Weighted cluster bounds for the Hubbard model on the three-leg ladder at n = 1

Spin-½ electrons move on an infinite one-dimensional lattice with sites A, B and C in each cell. Each cell's bonds, with the far end's cell offset in brackets, are of three types:
  α (legs): A–A(1), C–C(1)
  β (legs): B–B(1)
  γ (rungs): A–B, B–C
Coordination numbers are 3 for A and C, and 4 for B.

  H = −Σ_bonds t T_ij + Σ_sites (U/2) q_i²,

with T_ij = Σ_σ (c†_iσ c_jσ + h.c.) and q_i = n_i − 1. Here t = 1 and U = 8. There is n = 1 electron per site, and e is the ground-state energy per site. How well do clusters of 2 to 7 sites, and stars, bound e from below?

Bounds are rounded outwards (lower ones down, upper ones up), and levels are rounded down unless marked “about”. Unless stated otherwise, gaps and percentages come from the printed numbers.

Single bonds. Sharing each site's terms equally among its bonds writes H as a sum of two-site operators h.
  α, 2 per cell (1 = A, 2 = A): h = −T_12 + (4/3)(q_1² + q_2²). With N = 0 to 4 electrons the lowest levels are 8/3, 1/3, 4/3 − (2/3)√13 ≥ −1.0704, 1/3 and 8/3.
  β, 1 per cell (1 = B, 2 = B): h = −T_12 + (q_1² + q_2²). The levels are 2, 0, 1 − √5 ≥ −1.2361, 0 and 2.
  γ, 2 per cell (1 = A, 2 = B): h = −T_12 + (4/3) q_1² + q_2². The levels are 7/3, 7/6 − (1/6)√37 ≥ 0.1528, 7/6 − (1/6)√193 ≥ −1.1488, 7/6 − (1/6)√37 ≥ 0.1528 and 7/3.
The minima add, so e ≥ [2 × (−1.0704) − 1.2361 + 2 × (−1.1488)]/3 = −1.8915.

Stars. Give each site its own terms and half of each of its bonds. Its neighbours then enter through a single orbital 2, with hopping ½√(Σt²).
  A and C: Σt² = 3 × 1², so h = −√0.75 T_12 + 4 q_1², with lowest levels 4, 2 − 0.5√19 ≥ −0.1795, 2 − √7 ≥ −0.6458, 2 − 0.5√19 ≥ −0.1795 and 4 for N = 0 to 4.
  B: Σt² = 4 × 1², so h = −T_12 + 4 q_1², with lowest levels 4, 2 − √5 ≥ −0.2361, 2 − 2√2 ≥ −0.8285, 2 − √5 ≥ −0.2361 and 4 for N = 0 to 4.
So e ≥ [2 × (−0.6458) − 0.8285]/3 = −0.7067.

Upper bounds come from trial states. Uncorrelated sites, filled at random so as to minimize just the on-site terms, have energy 0. A Hartree–Fock state in a doubled cell (local spins up to 0.46, hardly any net spin) gives e ≤ −0.3932. Matrix-product states of bond dimension 16, 40 and 100 give e ≤ −0.4070, −0.4475 and −0.4552. A gap is the distance from a lower bound to −0.4552, relative to the energy 0.4552 gained over the uncorrelated sites.

Anderson's clusters. Averaging a ground state over the lattice's symmetries keeps its energy and gives equivalent terms equal means. The equivalent sites are A ~ C. So if a cluster operator h has the same total coefficient, for each type of term, as one cell of H, then 3e = ⟨h⟩, which is at least the lowest level λ of h over all sectors of particle number and Sᶻ. Particle–hole symmetry makes a chemical potential unnecessary. A cluster's means refer to the lowest state of h, or to a mixture if there are several. Several clusters (I, II, …) may share h, and then their λ add. In equal sharing, each of them counts once for every symmetric copy that it has per cell. The table gives the lower bound on e when each total is shared equally, and when the shares are optimized. Sites are named by position, so B1 is site B of cell 1.
row | sites | shape | bonds | largest sector | equal weights | optimized | gap | seconds
(a) | A0 B0 A1; A0 B0 B1 | path; path | 1α 1γ; 1β 1γ | 9 | −1.2742 | −1.0843 | 138% | <0.1
(b) | A0 B0 A1 B1 | 4-ring | 1α 1β 2γ | 36 | −0.8887 | −0.8887 | 95% | <0.1
(c) | A0 B0 C0 A1 B1 | 4-ring, one dangling site | 1α 1β 3γ | 100 | −1.0531 | −0.8797 | 93% | 0.1
(d) | A0 B0 A1 B1 A2 | 4-ring, one dangling site | 2α 1β 2γ | 100 | −0.7777 | −0.6850 | 50% | 0.1
(e) | A0 B0 C0 A1 B1 C1 | two 4-rings | 2α 1β 4γ | 400 | −0.8667 | −0.8667 | 90% | 0.1
(f) | A0 A1 B1 A2 B2 A3 | 4-ring, two dangling sites | 3α 1β 2γ | 400 | −0.8051 | −0.6607 | 45% | 0.2
(g) | A0 B0 C0 A1 B1 C1 B2 | two 4-rings, one dangling site | 2α 2β 4γ | 1225 | −0.8084 | −0.7633 | 68% | 0.8
(h) | A0 B0 A1 B1 C1 A2 B2 | two 4-rings, one dangling site | 2α 2β 4γ | 1225 | −0.7457 | −0.5771 | 27% | 1
With equal weights (c), (e), (f) and (g) each lose to some smaller cluster. Optimized, (d) with 5 sites beats every equal-weight row. At equal size, optimized (f) beats (e) despite having fewer bonds.

Number the sites as listed, from 1. Row (a) has bonds α 13, γ 12 in I and β 23, γ 12 in II. Its optimized weights round to
  h on I = −2 T_13 − 1.33 T_12 + 6.34 q_1² + 1.73 q_3² − 0.13 q_2².
  h on II = −T_23 − 0.67 T_12 − 0.07 q_1² + 3.25 q_2² + 0.88 q_3².
With 0, 1, 2, … electrons the lowest levels are about 7.94, 0.64, −2.176, −2.177, −2.176, 0.64, 7.94 on I; 4.06, 0.34, −1.078, −1.075, −1.078, 0.34, 4.06 on II. The proved minima give e ≥ [−2.1772 − 1.0778]/3 = −1.0850. A separate certificate, not shown, has less rounded coefficients, and its own minima over all particle numbers give −1.0843.

Row (d) has bonds α 13 35, β 24, γ 12 34. Its optimized weights round to
  h = −1.21 T_13 − 0.79 T_35 − T_24 − 0.69 T_12 − 1.31 T_34 + 1.21 q_1² + 6.88 q_3² − 0.09 q_5² + 2.04 q_2² + 1.96 q_4².
The levels are about 12.00, 4.47, 0.90, −0.86, −2.050, −2.055, −2.050, −0.86, 0.90, 4.47, 12.00. The proved minimum gives e ≥ −2.0550/3 = −0.6850.

Row (f) has bonds α 12 24 46, β 35, γ 23 45. Its optimized weights round to
  h = −0.86(T_12 + T_46)/2 − 1.14 T_24 − T_35 − 2(T_23 + T_45)/2 + 0.05(q_1² + q_6²)/2 + 7.95(q_2² + q_4²)/2 + 4(q_3² + q_5²)/2.
The levels are about 12.00, 6.46, 2.13, −0.09, −1.84, −1.90, −1.982, −1.90, −1.84, −0.09, 2.13, 6.46, 12.00. The proved minimum gives e ≥ −1.9821/3 = −0.6607.

Row (h) has bonds α 13 36, β 24 47, γ 12 34 45 67. In its certificate, h is the sum over rows of the coefficient times the average of the operators.
operators | equal share | mean at equal shares (uncertified) | optimized coefficient, rounded
T_ij on γ bonds, total −2:
  T_12, T_67 | 1/2 | 0.62 | −0.4
  T_34 | 1/4 | 0.23 | −1.28
  T_45 | 1/4 | 0.63 | −0.32
q_i² on A and C, total 8:
  q_1², q_6² | 1/2 | 0.15 | 1.77
  q_3² | 1/4 | 0.21 | 6.24
  q_5² | 1/4 | 0.05 | −0.01
q_i² on B, total 4:
  q_2², q_7² | 2/3 | 0.11 | 0.61
  q_4² | 1/3 | 0.17 | 3.39
The terms that leave no choice add −2(T_13 + T_36)/2 − (T_24 + T_47)/2.
The levels are about 12.00, 4.97, 1.12, −0.07, −0.88, −1.40, −1.729, −1.731, −1.729, −1.40, −0.88, −0.07, 1.12, 4.97, 12.00. The proved minimum gives e ≥ −1.7313/3 = −0.5771. Equal weights let ⟨T_45⟩ exceed ⟨T_34⟩ by 0.40, and the optimum brings both to about 0.52.

Reweighting (h) gains 0.1686, or 58% of its gap at equal weights. By the unrounded bounds of separate runs, reweighting only q_i² gives 44% of that gain and only T_ij gives 9%.

The gap 0.1219 of (h) splits among the terms of H by the difference of their uncertified means:
term | coefficient per site | mean in the bound | in the best trial state | part of the gap
T_ij on α bonds | −2/3 | 0.7769 | 0.5319 | 0.163
T_ij on β bonds | −1/3 | 0.7205 | 0.4519 | 0.090
T_ij on γ bonds | −2/3 | 0.5160 | 0.4867 | 0.020
q_i² on A and C | 8/3 | 0.1266 | 0.0889 | −0.101
q_i² on B | 4/3 | 0.1405 | 0.1032 | −0.050

Result: −0.5771 ≤ e ≤ −0.4552, a gap of 27%. The lower bound comes from row (h), as worked above. The best mean-field energy found, −0.3932, is too high by 0.0620 to 0.1839.